Grand potential of free fermions on the stacked checkerboard lattice with two types of bond at T = 1

The infinite stacked checkerboard lattice has sites A and B in each cell (r₁,r₂,r₃). With a bare letter meaning cell 0, the bonds of type 1 are the translates of A–B, A–B(1,0,0), A–B(0,−1,0) and A–B(1,−1,0); those of type 2 are the translates of A–A(1,0,0), A–A(0,0,1), B–B(0,1,0) and B–B(0,0,1). Spinless fermions hop with the one-particle matrix h, whose elements are −1 on type 1 and −2 on type 2, with site energies 2 on A and 0 on B measured from the chemical potential. With Boltzmann's constant 1, bound W = 1/2 − T ln 2 − Ω, where Ω is the grand potential per site.

Bounds are rounded outwards (lower ones down, upper ones up), and the gaps between them come from the printed numbers. The factor by which the site weights grow is rounded up to a multiple of 1/2.

Over h's eigenvalues ε, Ω = ⟨ε⟩/2 − T⟨ln 2cosh(ε/2T)⟩. So W is the mean of g(x) = ln cosh((1/2)√x) over the spectrum of x = h². As a sum of T ln(1 + x/ν²) over Matsubara frequencies ν, g has derivatives of alternating sign. The absolute entries of h map the site weights (4, 3) to (52, 40), at most 27/2 times as much, so x ≤ 729/4.

Summing the squares in a row of hᵏ gives the diagonal of h²ᵏ.
At A, h²: 5×2² + 4×1² = 24; h⁴: 24² + 6×8² + 2×6² + 12×4² + 14×2² + 4×1² = 1284; h⁶: 2×120² + 2×108² + 96² + 4×45² + 4×36² + 10×24² + 2×16² + 36×12² + 10×8² + 4×7² + 8×6² + 4×5² + 14×4² + 4×3² + 4×2² = 87584.
At B, h²: 4×2² + 4×1² = 20; h⁴: 20² + 4×8² + 12×4² + 16×2² + 4×1² = 916; h⁶: 2×96² + 2×88² + 4×45² + 8×24² + 16² + 42×12² + 4×10² + 6×8² + 4×7² + 8×6² + 4×5² + 14×4² + 4×3² + 4×2² = 54576.

For k = 0, 1, …, the moments mₖ = ⟨xᵏ⟩ begin 1, 22, 1100, 71080, 5272164, 427522712, 36912072560, 3339000332928. The means of (729/4 − x)xᵏ begin 641/4, 5819/2, 129395, 7682166, 533329177, 41003941702.

A Gauss, Radau or Lobatto rule replaces the spectrum by a few weighted nodes with the same moments up to order K, fixing none, one or both ends of x's range as nodes. The others are the roots of a polynomial that is orthogonal under the weight which vanishes at those ends. The rule integrates a Hermite interpolant of g, whose remainder has one sign, so rules with a node at 0 give lower bounds and the others upper bounds.
K = 1: Lobatto gives (641/729) g(0) + (88/729) g(729/4), so W ≥ 0.731.
   Gauss gives g(22), so W ≤ 1.662.
K = 2: Radau gives (14/25) g(0) + (11/25) g(50), so W ≥ 1.251.
   Radau gives 0.97657 g(18.156) + 0.02343 g(729/4) ≈ 1.4174 + 0.1419, so W ≤ 1.560.
K = 3: Lobatto gives 0.52032 g(0) + 0.47484 g(44.47) + 0.0048422 g(729/4) ≈ 0 + 1.255 + 0.029, so W ≥ 1.284.
   Gauss, from the roots of 77x² − 5860x + 44220, gives 0.77153 g(8.4941) + 0.22847 g(67.610) ≈ 0.6303 + 0.7810, so W ≤ 1.412.
K = 4: Radau, from the roots of 44220x² − 4724951x + 93376750, gives 0.4077 g(0) + 0.47309 g(26.174) + 0.1192 g(80.68) ≈ 0 + 0.8851 + 0.4527, so W ≥ 1.337.
   Radau, from the roots of x² − 69.65x + 457.1, gives 0.7358 g(7.335) + 0.2630 g(62.31) + 0.001183 g(729/4) ≈ 0.534 + 0.856 + 0.007, so W ≤ 1.397.

Gaps are relative to the last row's midpoint, W ≈ 1.36, and some odd K are skipped.
K | W ≥ | W ≤ | gap/W
5 | 1.343 | 1.372 | 2.1%
6 | 1.355 | 1.369 | 1.0%
7 | 1.3565 | 1.3636 | 0.52%
8 | 1.3591 | 1.3628 | 0.27%
10 | 1.3602 | 1.3613 | 0.081%
12 | 1.36054 | 1.36082 | 0.021%
14 | 1.360620 | 1.360700 | 0.0059%
These rules and 14 exact moments took 0.2 s. The high-temperature series begins 11/4 − 275/48 + 1777/72 − 2489633/17920 ≈ −117.2, with growing terms. Over a range of T, K = 8 gives:
T | W ≥ | W ≤
4 | 0.616015 | 0.616016
2 | 0.999763 | 0.999812
1 | 1.3591 | 1.3628
1/2 | 1.597 | 1.627
1/4 | 1.723 | 1.791

The derivatives of ½√x tanh(√x/2T) and of √x alternate too. At K = 14, the first gives the energy −1.30837 ≤ ⟨H − μN⟩ ≤ −1.30768 per site, hence for the entropy s = (⟨H − μN⟩ − Ω)/T, 0.24539 ≤ s ≤ 0.24617. The second gives −1.439 ≤ Ω ≤ −1.392 at T = 0.